Replacing the long-range repulsion in an acyclic C₁₂H₁₄ non-Kekulé diradical by a short-range lower bound

The molecule is C₁₂H₁₄, with the SMILES [CH2]C=CC(=CC=C)C([CH2])=CC=C. Its 12 carbons, numbered in that order, have one π orbital each, and the 11 bonds are 1–2–…–7, 8–9, 10–11–12, 4–8 and 8–10. The Hamiltonian is H = −t Σ hᵢⱼ + U Σ nᵢ↑nᵢ↓ + Σ Vᵢⱼ(nᵢ − 1)(nⱼ − 1), where hᵢⱼ = Σσ (c†ᵢσ cⱼσ + h.c.) hops along a bond. Here t = 2.4 eV and U = 8 eV. The geometry is idealized as flat, with bonds of 1.4 Å and 120° angles; 1–2–3–4, 2–3–4–5, 8–4–5–6, 3–4–8–10, 4–5–6–7, 4–8–10–11 and 8–10–11–12 are trans. The last sum has each pair of atoms once. At r Å apart, Vᵢⱼ is the screened form U/(2√(1 + 0.6117r²)) rounded to 0.01 eV, which at the shortest distances gives 2.70 eV at 1.40 Å, 1.87 eV at 2.42 Å and 1.66 eV at 2.80 Å.

E₀ is the lowest energy of this finite Pariser–Parr–Pople model with 12 π electrons. How much of the repulsion can a short-range model keep, while staying below it as an operator?

Bounds are rounded outwards (lower ones down, upper ones up), and the uniform repulsion W is rounded down. Errors come from the printed numbers.

Up to one-body terms the repulsion is ½Σᵢⱼ Vᵢⱼnᵢnⱼ, with Vᵢᵢ = U. Some of its rows are:
atom 1: 8.00, 2.70, 1.87, 1.31, 1.02, 0.98, 0.78, 1.16, 1.31, 0.89, 0.78, 0.65
atom 2: 2.70, 8.00, 2.70, 1.87, 1.31, 1.16, 0.89, 1.66, 1.87, 1.16, 0.98, 0.78
atom 3: 1.87, 2.70, 8.00, 2.70, 1.87, 1.66, 1.16, 1.87, 1.66, 1.31, 1.02, 0.82
atom 4: 1.31, 1.87, 2.70, 8.00, 2.70, 1.87, 1.31, 2.70, 1.87, 1.87, 1.31, 1.02
atom 5: 1.02, 1.31, 1.87, 2.70, 8.00, 2.70, 1.87, 1.87, 1.31, 1.66, 1.16, 0.98
atom 6: 0.98, 1.16, 1.66, 1.87, 2.70, 8.00, 2.70, 1.31, 1.02, 1.16, 0.89, 0.78

Put xᵢ = nᵢ − 1, so that Σxᵢ = 0; all eigenvalues below are on such neutral vectors. If V − W is positive semidefinite on them, dropping ½x·(V − W)x can only lower the energy. This is Onsager's argument, and it leaves the repulsion W and a one-body potential. The simpler model's ground state, tried in the full H, also gives an upper bound. A uniform on-site W can be as large as V's least eigenvalue, 4.623 eV, whose charge pattern is (0.04, −0.12, 0.30, −0.57, 0.33, −0.18, 0.05, 0.53, −0.17, −0.30, 0.15, −0.04). With W = 4.62 eV, the dropped term's mean in H's numerical ground state is spread over V's eigenvectors as follows.

eigenvalue v | ⟨x²⟩ along it | ½(v − 4.62)⟨x²⟩
4.623 | 0.5478 | 0.001
4.836 | 0.5006 | 0.054
4.985 | 0.4877 | 0.089
5.020 | 0.4690 | 0.094
5.327 | 0.4316 | 0.153
5.689 | 0.3002 | 0.160
5.935 | 0.2829 | 0.186
6.626 | 0.1709 | 0.171
8.013 | 0.1403 | 0.238
9.616 | 0.0640 | 0.160
10.526 | 0.0319 | 0.094

A small semidefinite program then chooses, for each of three ranges, a W that is positive semidefinite on neutral vectors and makes that mean nearly least, and V − W ⪰ 0 is checked exactly after rounding. The longest-ranged W is not shown. The table has each entry where some W isn't 0.

atom or pair | V | W on-site | W up to one bond
1 | 8.00 | 5.86 | 6.32
2 | 8.00 | 4.43 | 5.51
3 | 8.00 | 5.01 | 5.37
4 | 8.00 | 4.32 | 5.28
5 | 8.00 | 5.03 | 5.44
6 | 8.00 | 4.11 | 5.58
7 | 8.00 | 5.99 | 6.13
8 | 8.00 | 4.10 | 5.49
9 | 8.00 | 5.73 | 5.80
10 | 8.00 | 5.03 | 5.25
11 | 8.00 | 4.16 | 5.77
12 | 8.00 | 5.86 | 6.57
1–2 | 2.70 | 0 | 0.72
2–3 | 2.70 | 0 | 0.38
3–4 | 2.70 | 0 | 0.43
4–5 | 2.70 | 0 | 0.39
4–8 | 2.70 | 0 | 0.44
5–6 | 2.70 | 0 | 0.41
6–7 | 2.70 | 0 | 0.72
8–9 | 2.70 | 0 | 0.64
8–10 | 2.70 | 0 | 0.42
10–11 | 2.70 | 0 | 0.34
11–12 | 2.70 | 0 | 1.02

Each interacting model's energy is certified by Barta's inequality in Lieb's cone of spin-reflection-positive states, in about 6.0 s. The best determinant found, which breaks spin symmetry with |n↑ − n↓| up to 0.71, gives −18.965 eV, which is 1.939 eV above the last row's upper bound. Errors are measured from that bound, as shares of this correlation energy.

W | largest eigenvalue of V − W | dropped term's mean in H's state | Σ⟨nᵢ↑nᵢ↓⟩ in the simpler model | E₀ ≥ | E₀ ≤ | lower bound's error
none (Hartree) | 10.53 | 9.316 | degenerate | −33.368 | – | 643%
uniform on-site | 5.91 | 1.400 | 1.89 | −22.423 | −20.770 | 78%
on-site | 5.68 | 0.993 | 1.83 | −21.974 | −20.819 | 55%
up to one bond | 3.84 | 0.489 | 1.77 | −21.415 | −20.882 | 26%
up to two bonds | 2.45 | 0.305 | 1.75 | −21.219 | −20.895 | 16%
all of V | 0.00 | 0.000 | 1.71 | −20.905 | −20.904 | –

Cutting V off in the fluctuations x, while keeping the one-body potential, isn't safe. Taking U alone or U and the bonds' Vᵢⱼ as W leaves least eigenvalues of −3.38 and −3.96 eV in V − W, and gives energies of about −17.064 and −20.693 eV, both above E₀.